Bounds on the strength of the ²A₁ → ²B₂ line of H₂NBe

H₂NBe is planar (yz), with N–Be in that order along the twofold axis z. It has N–H = 1.02 Å, N–Be = 1.51 Å and ∠HNBe = 125°. Ĥ is the Coulomb Hamiltonian of 9 electrons (4 more are frozen) in 9 orbitals: 3a₁² 1b₂² 4a₁² 1b₁² 5a₁¹ of Hartree–Fock (ROHF) in cc-pVDZ, and the lowest 4 of the 5 virtual combinations closest to the ANO-RCC-MB space. Its rounded integrals define a finite-basis problem, not the continuum one. Energies are in mEh, with totals counted from E(ROHF) = −70.246 Eh. The spin-averaged Fock levels are 3a₁ −1096 (63% on N), 1b₂ −624 (60% on N), 4a₁ −567 (71% on N), 1b₁ −390 (87% on N), 5a₁ −103 (99% on Be), 2b₂ 151 (96% on Be), 2b₁ 208 (87% on Be), 6a₁ 428 (42% on Be) and 3b₂ 663 (58% on H). Percentages are uncertified weights of orbitals on sets of like atoms and, below, of vectors in excitations i → a of the ROHF determinant (only the largest are listed). The active orbitals are then relaxed to minimize the mean energy of the two states below (CASSCF), and keep their names.

ψ₀ is the lowest of 2256 ²A₁ states and ψ₁ the lowest of 2252 ²B₂ states (in C₂v), ω above it. Bound T = |⟨ψ₁|Σy|ψ₀⟩|, with the sum over electrons, in bohr, and this component's oscillator strength f = ⅔ωT² (ω in Eh), given sharp floors under the next level of each symmetry. The trial pairs φ₀, φ₁ start from the determinant with ROHF's occupations and its best combination of single excitations (rank 0/1), and are improved by the Ritz method in their Krylov spaces. Bounds are rounded outwards. Widths are taken from the printed bounds; other table entries, intermediate steps and diagnostics use unrounded values.

As an exception, the bounds on f come from the printed ones on T and ω. The sines s₀ and s₁ and the margin e are rounded up, and the percentage after “at least” down.

ψ₁ is 94% 5a₁ → 2b₂. The second levels, rounded down and proved by untimed Cholesky factorizations, are β = 274 for ²A₁ (84% 4a₁ → 5a₁) and 297 for ²B₂ (92% 4a₁ → 2b₂). Filling the highest eigenvalues of y in these orbitals, 1.67, 1.51, 0.58, 0 and 0, with 9 electrons gives ‖Σy‖ ≤ 7.6.

A trial state with mean energy E and spread σ is within an angle tan θ ≤ σ/(β − E) of its target; call the resulting sines s₀ and s₁. Let t = |⟨φ₁|Σy|φ₀⟩|, and let Δ_j = √(‖Σy φ_j‖² − t²) be the size of whatever else the operator makes of φ_j. Splitting each ψ along and across its φ, Cauchy–Schwarz puts T within e = s₁Δ₀ + s₀Δ₁ + s₀s₁‖Σy‖ of t cos θ₀ cos θ₁.

At Krylov 4, tan θ₀ ≤ 34.23/(274 + 76.53) and tan θ₁ ≤ 34.32/(297 − 47.89), so s₀ = 0.0972 and s₁ = 0.137. There t = 1.305, Δ₀ = 1.50 (45% 1b₂ → 6a₁ and 29% 4a₁ → 2b₂) and Δ₁ = 1.34 (55% 1b₂ 5a₁ → 2b₂ 6a₁ and 19% 4a₁ 5a₁ → 2b₂ 3b₂). So e = 0.137×1.50 + 0.0972×1.34 + 0.0972×0.137×7.6 ≈ 0.437, and T lies between 0.9860×1.305 − e and 1.305 + e, in [0.85, 1.75]. Temple's corrections σ²/(β − E) are 3.34 and 4.73, which put ω in [119.6, 127.8] about E₁ − E₀ = 124.42.
trial pair | dimensions | ms | t | Δ₀ | Δ₁ | s₀ | s₁ | T | ω | f
rank 0/1 | 1/13 | 0.4 | 1.326 | 1.59 | 1.39 | 0.849 | 0.935 | [0, 11] | [−1015, 815] | ≤ 66
Krylov 2 | 2/2 | 19 | 1.318 | 1.55 | 1.37 | 0.363 | 0.493 | [0, 4.0] | [46, 177] | [0, 1.9]
Krylov 4 | 4/4 | 41 | 1.305 | 1.50 | 1.34 | 0.0972 | 0.137 | [0.85, 1.75] | [119.6, 127.8] | [0.05, 0.27]
Krylov 6 | 6/6 | 65 | 1.295 | 1.50 | 1.35 | 0.0367 | 0.0565 | [1.14, 1.45] | [123.7, 125.0] | [0.107, 0.176]
Krylov 8 | 8/8 | 88 | 1.289 | 1.50 | 1.35 | 0.0180 | 0.0246 | [1.22, 1.36] | [124.35, 124.62] | [0.123, 0.154]
Krylov 12 | 12/12 | 130 | 1.282 | 1.51 | 1.35 | 0.00426 | 0.0103 | [1.260, 1.304] | [124.466, 124.499] | [0.1317, 0.1412]
Krylov 16 | 16/16 | 170 | 1.281 | 1.51 | 1.36 | 0.000793 | 0.00133 | [1.2776, 1.2839] | [124.489, 124.491] | [0.1354, 0.1369]
Krylov 24 | 24/24 | 250 | 1.281 | 1.51 | 1.36 | 8.66×10⁻⁶ | 5.46×10⁻⁵ | [1.28059, 1.28079] | [124.490, 124.491] | [0.136101, 0.136146]

At Krylov 24, 88% of e comes from the upper state's angle alone; the upper state is 250 below its β, and the lower one 351. T's interval, of first order in the errors, is 0.016% of its middle wide, while ω's, of second order, is 0.00080%. This space has no diffuse or outer correlating orbitals, so the real line can lie far from the model's. The starting pair gives f = 0.148, at least 8.7% too high.